Exactly solvable pieces for the SU(3) Heisenberg model on the line graph of the sodalite net, J = (1, 3/4)

SU(3) spins, each with three colours, sit on the infinite line graph of the sodalite net (a site on each of its bonds, with two sites joined if those bonds meet). Its 3D cell has twelve sites (A1 to A12), and A6(1,0,0) is A6 shifted by (1,0,0) cells. Each cell's 36 bonds form two symmetry classes:
class 1, J₁ = 1: A1–A3, A1–A5, A1–A6, A1–A10, A2–A3, A2–A7, A2–A10, A2–A11, A3–A6(1,0,0), A3–A7(0,−1,0), A4–A7, A4–A8, A4–A9, A4–A11, A5–A9(0,−1,0), A5–A10(0,0,1), A5–A12, A6–A8(−1,−1,−1), A6–A12, A7–A8(0,0,−1), A8–A12, A9–A11(−1,0,0), A9–A12, A10–A11(−1,−1,−1) (making a connected net)
class 2, J₂ = 3/4: A1–A2, A1–A12, A2–A4, A3–A8(0,−1,−1), A3–A10, A4–A12, A5–A6, A5–A11(−1,−1,0), A6–A7(−1,−1,0), A7–A11, A8–A9, A9–A10(0,1,1) (making squares)
H = Σ J Pᵢⱼ counts each bond once, and Pᵢⱼ swaps two sites' colours. Bound the ground-state energy per site, e.

Decimal bounds are rounded outwards (lower ones down, upper ones up). Gaps and percentages come from the printed numbers.

Let pₖ be the mean of ⟨P⟩ over class k. The classes have 2 and 1 bonds per site, so e = 2p₁ + (3/4)p₂. An operator inequality on a small piece, averaged over its symmetry copies, constrains p₁ and p₂ in any state. Minimizing e under such constraints gives a lower bound. A piece's sites are numbered as listed. The sum C of all swaps within a set equals Σ (column − row) over the boxes of its Young diagram, which has at most three rows, and subsets' diagrams combine by the Littlewood–Richardson rule. Diagrams are given by row lengths, in the order of the C terms.

Single bonds allow −1 ≤ p₁, p₂ ≤ 1, so e ≥ −11/4, with the optimum p = (−1, −1).

Stars.
(a) On the four-arm star {A1, A3, A5, A6, A10}, P₁₂+P₁₃+P₁₄+P₁₅ = C(1…5) − C(2…5) has minimum −2, at [2,2,1] [2,2] (C = −2, 0) and [3,1,1] [3,1] (C = 0, 2), and next −1, at [4,1] [4] (C = 5, 6). Its four bonds of class 1 give 4p₁ ≥ −2, which the last optimum's −4 violates.
(b) On the six-arm star {A1, A2, A3, A5, A6, A10, A12}, P₁₂+P₁₃+P₁₄+P₁₅+P₁₆+P₁₇ = C(1…7) − C(2…7) has minimum −2, at [3,3,1] [3,3] (C = 1, 3), [4,2,1] [4,2] (C = 3, 5) and [5,1,1] [5,1] (C = 7, 9), and next −1. Its bonds 1–3, 1–4, 1–5, 1–6 (class 1) and 1–2, 1–7 (class 2) give 4p₁ + 2p₂ ≥ −2, which the last optimum's −6 violates.
By (a) and (b), e = (1/8)(4p₁) + (3/8)(4p₁ + 2p₂) ≥ −1/4 − 3/4 = −1, now at p = (−1/2, 0).

Simplices.
(c) On the tetrahedron {A1, A2, A3, A10}, P₁₂+P₁₃+P₁₄+P₂₃+P₂₄+P₃₄ = C(1…4) has minimum −2, at [2,1,1], and next 0, at [2,2]. Its bonds 1–3, 1–4, 2–3, 2–4 (class 1) and 1–2, 3–4 (class 2) give 4p₁ + 2p₂ ≥ −2, which the last optimum's −2 just meets.
They gain nothing, as p = (−1/2, 0) still satisfies the one inequality kept for these pieces.

Complete multipartite pieces.
(d) On the square {A1, A2, A3, A10} (opposite corners first), P₁₃+P₁₄+P₂₃+P₂₄ = C(1…4) − C(3,4) − C(1,2) has minimum −2, at [2,1,1] [2] [1,1] (C = −2, 1, −1) and [2,2] [2] [2] (C = 0, 1, 1), up to swapping like groups of sites, and next 0, for example at [2,1,1] [1,1] [1,1] (C = −2, −1, −1). Its four bonds of class 1 give 4p₁ ≥ −2, which the last optimum's −2 just meets.
They gain nothing, as p = (−1/2, 0) still satisfies all 3 inequalities kept for these pieces. The others are 2p₁ + 2p₂ ≥ −2, from equal weights on the square {A1, A3, A2, A10} (opposite corners first); and 4p₂ ≥ −2, from equal weights on the square {A1, A4, A2, A12} (opposite corners first).

Pieces with weighted inner bonds.
(e) On the 7-site piece {A1, A2, A3, A10, A5, A6, A12}, 3(P₁₂+P₁₃+P₁₄+P₁₅+P₁₆+P₁₇) + P₂₃+P₂₄+P₃₄+P₅₆+P₅₇+P₆₇ = 3C(1…7) − 3C(2…7) + C(5…7) + C(2…4) has minimum −6, at [3,2,2] [3,2,1] [2,1] [1³] (C = −1, 0, 0, −3), [3,3,1] [3,3] [2,1] [2,1] (C = 1, 3, 0, 0) and [4,2,1] [4,2] [2,1] [2,1] (C = 3, 5, 0, 0), up to swapping like groups of sites, and next −3. Its eight class-1 and four class-2 bonds, counted with their weights, give 16p₁ + 8p₂ ≥ −6, which the last optimum's −8 violates.
By (a) and (e), e = (1/8)(4p₁) + (3/32)(16p₁ + 8p₂) ≥ −1/4 − 9/16 = −13/16, now at p = (−1/2, 1/4).

Trial states give upper bounds.
A group of n sites, antisymmetrized in n colours, has P = −1 inside. Between groups of n and m sites with s colours in common, ⟨P⟩ = s/(nm).
Colour {A1, A3} with 1,2, {A2, A7} with 1,3, {A4, A9} with 1,2, {A5, A12} with 1,3, {A6, A8(−1,−1,−1)} with 2,3 and {A10, A11(−1,−1,−1)} with 2,3, and repeat in every cell. Then p₁ = (6 × (−1) + 18 × 1/4)/24 = −1/16 and p₂ = 1/4, so e ≤ 1/16 = 0.0625.
Colour {A1, A5, A6} with 1,2,3, {A2, A7, A3(0,1,0)} with 1,2,3, {A4, A8, A12} with 1,2,3 and {A9, A11(−1,0,0), A10(0,1,1)} with 1,2,3, and repeat in every cell. Then p₁ = (8 × (−1) + 16 × 1/3)/24 = −1/9 and p₂ = (3 × (−1) + 9 × 1/3)/12 = 0, so e ≤ −2/9 < −0.2222.
Random colours have e = 11/12, and the second state gains 41/36 on that.

Each row keeps the pieces above it, except in the last column. Gaps run from the exact fractions above to the −2/9 of the second state, relative to that gain.
pieces added | inequalities kept for these pieces (the strongest for each left side) | e ≥ | gap | e ≥ from these and single bonds
single bonds | 4 | −2.7500 | 222% | −2.7500
stars | 6 | −1.0000 | 68% | −1.0000
simplices | 1 | −1.0000 | 68% | −1.2500
complete multipartite pieces | 3 | −1.0000 | 68% | −1.3750
pieces with weighted inner bonds | 28 | −0.8125 | 52% | −0.8750
The last column also rests on:
  8p₁ + 2p₂ ≥ −4, from weights 1 (1–2, 1–3, 1–4, 1–5, 1–6, 1–7, 2–3, 2–4, 5–6, 5–7) on the 7-site piece {A1, A2, A3, A10, A12, A5, A6}
  for simplices, e = (1/2)p₁ + (3/8)(4p₁ + 2p₂) ≥ −1/2 − 3/4 = −5/4
  for complete multipartite pieces, e = (5/16)(4p₁) + (3/8)(2p₁ + 2p₂) ≥ −5/8 − 3/4 = −11/8
  for pieces with weighted inner bonds, e = (1/8)(8p₁ + 2p₂) + (1/16)(16p₁ + 8p₂) ≥ −1/2 − 3/8 = −7/8
Of the inequalities kept in all rows together, 30 aren't printed above, as no bound in the table needs them.

So −0.8125 ≤ e ≤ −0.2222. The second state leaves slack 14/9 in (a) and 38/9 in (e). Multiplied by 1/8 and 3/32, that is 33% and 67% of the gap of 85/144. With e ≤ −2/9, single bonds and the lettered inequalities force −0.500 ≤ p₁ ≤ 0.264.

Varying J₂ alone also uses:
  4p₂ ≥ −2, as above
The bound is then a broken line:
J₂ | optimal p | e ≥
0 to 1 | (−1/2, 1/4) | −1 + (1/4)J₂
1 to 2 | (−1/8, −1/2) | −1/4 − (1/2)J₂